TM gap above band 2 of a hexagonal photonic crystal of round rods, with plane group p6mm

Light in the plane of an infinite crystal obeys −∇²E = (2πν)² εE, for the field perpendicular to the plane, where ν is 1 over the vacuum wavelength. The cell is spanned by two unit vectors 120° apart. With centres in fractional coordinates, ε = 16 in discs of radius 0.1 centred at (1/3, 2/3) and (2/3, 1/3); and ε = 1 elsewhere. Bound max ν₂(k) and min ν₃(k) over the Brillouin zone.

Bounds, including that on |k|, are rounded outwards (lower ones down, upper ones up). So are the percentages that bound gap/midgap, which come from the printed bounds on ν.

Wave vectors are listed in the reciprocal basis, so exp(2πi G·r) is periodic for integers G = (h, j), and |G|² = (4/3)[h² + hj + j²]. The discs fill f = 2×π×0.1²/(√3/2) ≈ 0.07255 of the cell. So ε has mean 2.088 and Fourier coefficients 15 × f F S, where F = 2J₁(x)/x at x = 2π|G| × radius, and S is the mean of exp(−2πi G·r) over the centres. These are the first few, with each entry calculated from unrounded values:

G | G² | x | F | S | coefficient
(1, 0) | 4/3 | 0.73 | 0.936 | −0.5 | −0.509
(1, 1) | 4 | 1.26 | 0.815 | 1 | 0.887
(2, 0) | 16/3 | 1.45 | 0.759 | −0.5 | −0.413
(2, 1) | 28/3 | 1.92 | 0.605 | −0.5 | −0.329
(3, 0) | 12 | 2.18 | 0.514 | 1 | 0.559
(2, 2) | 16 | 2.51 | 0.393 | 1 | 0.428
(3, 1) | 52/3 | 2.62 | 0.357 | −0.5 | −0.194

Write [g] for a function's matrix in the kept plane waves. Ritz's method, with [ε], gives upper bounds. By Cauchy–Schwarz, multiplication by a positive g is at least the operator that is [1/g]⁻¹ on those waves and 0 on the rest. Apply that to g = c − ε, with a constant c > 16. The omitted waves then decouple and see ε = c. So replacing [ε] by c − [1/g]⁻¹ gives lower bounds, so long as each omitted wave has |k + G|² ≥ cν².

For example, at k = (1/2, 0) keep the two waves with |k + G|² = 1/3, the next having 1. The better standing wave puts 0.0726 + 0.0339 of its square in the discs, so its Ritz value is ν² ≈ (1/3)/(0.1065×16 + 0.8935×1), and ν₁ ≤ 0.359. For ν = 0.224, c ≈ 19.93, and the replacement's larger eigenvalue is c − 1/(0.1065×0.25445 + 0.8935×0.052826) ≈ 6.471, at most |k|²/ν² ≈ 6.643. So ν₁ ≥ 0.224 there.

Symmetry and time reversal leave 1/12 of the zone, a triangle with corners Γ = (0, 0), M = (1/2, 0) and K = (1/3, 1/3). There |k| ≤ 0.667, so c = (least omitted |G| − 0.667)²/0.79², rounded down, serves up to ν = 0.79. Where a coarse search puts the edges:

waves | next G² | c | ν₂ at Γ | ν₃ at K | time
13 | 16/3 | 4.32 | ≤ 0.502, no lower bound | ≤ 0.642, no lower bound | 4 ms
43 | 52/3 | 19.5 | [0.405, 0.458] | [0.576, 0.637] | 10 ms
121 | 48 | 62.8 | [0.4461, 0.4521] | [0.6285, 0.6320] | 38 ms
349 | 388/3 | 183 | [0.4506, 0.4517] | [0.63083, 0.63146] | 0.4 s

With 349 waves, the symmetry points and corners have:

k | vacuum ν² | ν₂ | ν₃
Γ | 0, 4/3 (×6) | [0.450, 0.452] | [0.738, 0.739]
M | 1/3 (×2), 1 (×2) | [0.376, 0.377] | [0.659, 0.661]
K | 4/9 (×3) | [0.363, 0.365] | [0.630, 0.632]

The quadratic form is convex in k. So on a triangle, the top Ritz value in the centre's two lowest states is greatest at a corner, and bounds ν₂ from above. Five triangles give ν₂ ≤ 0.4554:

corners | its ν there
Γ, (1/8, 0), (1/12, 1/12) | 0.4554, 0.4481, 0.4474
(1/12, 1/12), (1/4, 0), (1/6, 1/6) | 0.4490, 0.4361, 0.4300
(1/8, 0), (1/4, 0), (1/12, 1/12) | 0.4481, 0.4364, 0.4475
(1/6, 1/6), M, K | 0.4440, 0.3919, 0.3925
(1/4, 0), M, (1/6, 1/6) | 0.4375, 0.3906, 0.4373

For ν₃, take the lower-bound form, replace it by its tangent in k at the centre, and add a large penalty, of rank two, on its own two lowest states there. The least eigenvalue is then at most ν₃², and concave in k, so it's least at a corner. Five triangles give ν₃ ≥ 0.5923, as the worst cell keeps the better bound that the same test gave on a larger cell, from which it was cut:

corners | its ν there | bound kept from a larger cell
Γ, (1/4, 0), (1/6, 1/6) | 0.7199, 0.6951, 0.6777 | –
(1/6, 1/6), (1/3, 1/12), K | 0.6723, 0.6600, 0.5894 | 0.5923 on (1/6, 1/6), M, K
(1/4, 0), M, (1/6, 1/6) | 0.6936, 0.6203, 0.6749 | –
(1/3, 1/12), (5/12, 1/6), K | 0.6500, 0.6418, 0.6072 | –
(1/3, 1/12), M, (5/12, 1/6) | 0.6591, 0.6530, 0.6378 | –

Now bisect the worst cell repeatedly, each half keeping its parent's bound if that is better.

triangles | max ν₂ ≤ | min ν₃ ≥ | gap/midgap ≥ | time
1 + 1 | 0.5138 | 0.5486 | 6.5% | 0.1 s
5 + 5 | 0.4554 | 0.5923 | 26.1% | 0.7 s
20 + 20 | 0.4517 | 0.6304 | 33.0% | 2.7 s
20 + 80 | 0.4517 | 0.6308 | 33.0% | 8.4 s

So 0.4517 < ν < 0.6308 has no TM mode. Conversely ν₂ ≥ 0.4506 at Γ and ν₃ ≤ 0.63146 at K, which encloses both edges and limits the ratio to 33.5%. Before rounding, the cutoff's uncertainty in those two levels makes up nearly all of the enclosures' combined width. Those two Ritz states hold 93% and 17% of their electric energy where ε = 16.

TE modes fill this gap: band 1 runs from 0 at Γ to above 0.587 at K and band 2 runs from below 0.555 at M to above 0.789 at Γ.

With 151 waves and other sizes:

radius | max ν₂ | min ν₃
0.085 | [0.489, 0.499] | [0.647, 0.650]
0.095 | [0.457, 0.467] | [0.635, 0.639]
0.105 | [0.432, 0.440] | [0.618, 0.624]
0.115 | [0.410, 0.417] | [0.596, 0.603]

Raising ε anywhere lowers every frequency, so 0.499 < ν < 0.596 stays free of TM modes even if each radius errs independently by up to 0.015.